Is there a gap in a qubit chain with the move 001 ↔ 100?

Each site of an infinite chain has the states |0⟩, |1⟩, and H = Σhᵢ, where hᵢ acts on 3 consecutive sites as P₁ + P₂, with orthogonal projectors on
P₁: |001⟩ − 3|100⟩
P₂: the span of |000⟩, |011⟩
Bound Δ, the infimum of the positive spectrum over all finite defects and domain walls between zero-energy states.

All bounds are rounded outwards (lower ones down, upper ones up). The percentage width comes from the printed bounds, as does the percentage after “at least”, which is rounded down.

The moves conserve the count N(1). Up to period 3, the repeating patterns on which no term acts are 1 and 01.

Upper bounds. H maps a finite defect in such patterns only to other shapes and positions of it, and any positive level among these is at least Δ (z is the Bloch phase per step, tried at ±1). A search of hundreds of defects for low levels gave these examples:
- …111 00 111… only hops, in steps of 1. On it 10H = 20 − 3z − 3z⁻¹. At z = 1 this is 7/5.
- …111 0 111… cannot move. On it H = 1.
- …111 0 0101… reaches more than 1000 shapes. Keeping 3, 10, 40, 200, 1000 of them, always adding the narrowest neighbour (widths up to 3, 8, 28, 134, 668), and minimizing ⟨H²⟩/⟨H⟩, which ignores zero modes, gives Δ ≤ 0.857, 0.833815, 0.833810, 0.833810, 0.833810.

On 4 sites, h₁+h₂ splits the strings on which it acts into connected classes:
0000: 2
0001 0100: [[11,−3], [−3,9]]/10, characteristic polynomial 10x² − 20x + 9, eigenvalues (10 − √10)/10, (10 + √10)/10
0010 1000: [[1,−3], [−3,19]]/10, characteristic polynomial 10x² − 20x + 1, eigenvalues (10 − 3√10)/10, (10 + 3√10)/10
0011 1001 1100: [[11,−3,0], [−3,10,−3], [0,−3,9]]/10, characteristic polynomial (x − 1)(100x² − 200x + 81), eigenvalues (10 − √19)/10, 1, (10 + √19)/10
0110 (and 2 more with this spectrum): 1

On 5 sites, h₁+h₂+h₃ has these classes:
00000: 3
00001 00100 10000: [[21,−3,0], [−3,10,−3], [0,−3,29]]/10, characteristic polynomial 100x³ − 600x² + 1091x − 564, eigenvalues 0.882, 2.17, 2.95
00010 01000: [[11,−3], [−3,19]]/10, eigenvalues 1, 2
00011 01001 01100: [[21,−3,0], [−3,10,−3], [0,−3,19]]/10, characteristic polynomial (5x − 11)(20x² − 56x + 33), eigenvalues (14 − √31)/10, (14 + √31)/10, 11/5
00101 10001 10100: [[1,−3,0], [−3,20,−3], [0,−3,9]]/10, characteristic polynomial 100x³ − 300x² + 191x − 9, eigenvalues 0.0512, 0.830, 2.12
00110 10010 11000: [[11,−3,0], [−3,10,−3], [0,−3,19]]/10, eigenvalues 7/10, 13/10, 2
00111 10011 11001 11100: [[11,−3,0,0], [−3,20,−3,0], [0,−3,10,−3], [0,0,−3,9]]/10, characteristic polynomial (x − 1)(50x³ − 200x² + 236x − 81), eigenvalues 0.612, 1, 1.22, 2.17
01011 (and 6 more with this spectrum): 1

A short certificate, checked exactly, is M = 0.07{h₁,h₂} + 0.77{h₂,h₃} + 0.16{h₃,h₄} + 0.5{h₁,h₃} + 0.5{h₂,h₄} + {h₁,h₄} + ΣᵢΣ_P aᵢ(P) Pᵢ ≥ 0, where h = ΣP:
projector | a₁, a₂, a₃, a₄ | 1 − Σa
P₁ | 0.05, 0.1, 0.1, 0.08 | 0.67
P₂ | 0.05, 0.1, 0.01, 0.17 | 0.67
The anticommutators have total weight 1 at each distance up to 3, as in H², and farther terms commute and have products ≥ 0. So the translates of M add up to at most H² − 0.67H, and Δ ≥ 0.67.

Lower bounds. Let εₘ be the least nonzero level of m consecutive terms with open ends. Terms more than 2 apart commute, so their products are ≥ 0, and ‖h‖ ≤ 1. Squaring the block and adding its translates, as Knabe did, then gives Δ ≥ (mεₘ − 2²)/(m − 2), which no length below makes positive. More flexibly, a semidefinite program makes Σᵢⱼhᵢhⱼ/(m − |i − j|) − γΣhᵢ/m + Y⊗1 − 1⊗Y ≥ 0 on the block, where Y acts on the excited states of m − 1 terms, within each class of strings that they connect. Over all translates Y cancels and only distant products are missing, so H² ≥ γH and Δ ≥ γ.
m | largest matrix | εₘ ≥ | in the class of | unknowns in Y | γ | seconds
3 | 4 | 0.0511 | 00101 | 16 | 0.771 | 0.04
4 | 6 | 0.0525 | 001010 | 45 | 0.833809 | 0.07
5 | 10 | 0.0525 | 0010101 | – | not run | 0.02
6 | 15 | 0.0526 | 00101010 | – | not run | 0.03
7 | 21 | 0.0526 | 001010101 | – | not run | 0.05
8 | 35 | 0.0526 | 0010101010 | – | not run | 0.09
9 | 56 | 0.0526 | 00101010101 | – | not run | 0.2

What mattered at m = 4. Each version of that inequality is limited by a worst block state (uncertified), whose products at distance 0, 1, … add up to about the best γ, in units of its energy. With Y = 0 it has 52, 45, 2, 1% of its energy on successive terms, whereas Y forces equal shares.
version | % of its energy in the leading parts of h | products by distance | γ
Y = 0 | P₁: 54, P₂: 46 | 1.000, −1.180, −0.118, ≈0 | none
no products beyond distance 2 | P₁: 81, P₂: 19 | 1.000, −0.188, −0.025 | 0.786
full | P₁: 83, P₂: 17 | 1.000, −0.305, 0.139, ≈0 | 0.833809

So 0.833809 ≤ Δ ≤ 0.833810, a width of under 0.001% of the upper bound. The level ε₉ ≤ 0.0527, with 52, 46, 1, 1, ≈0, ≈0, ≈0, ≈0, ≈0% of its energy on successive terms, lies at least 93% below Δ: the ends put it inside the bulk gap.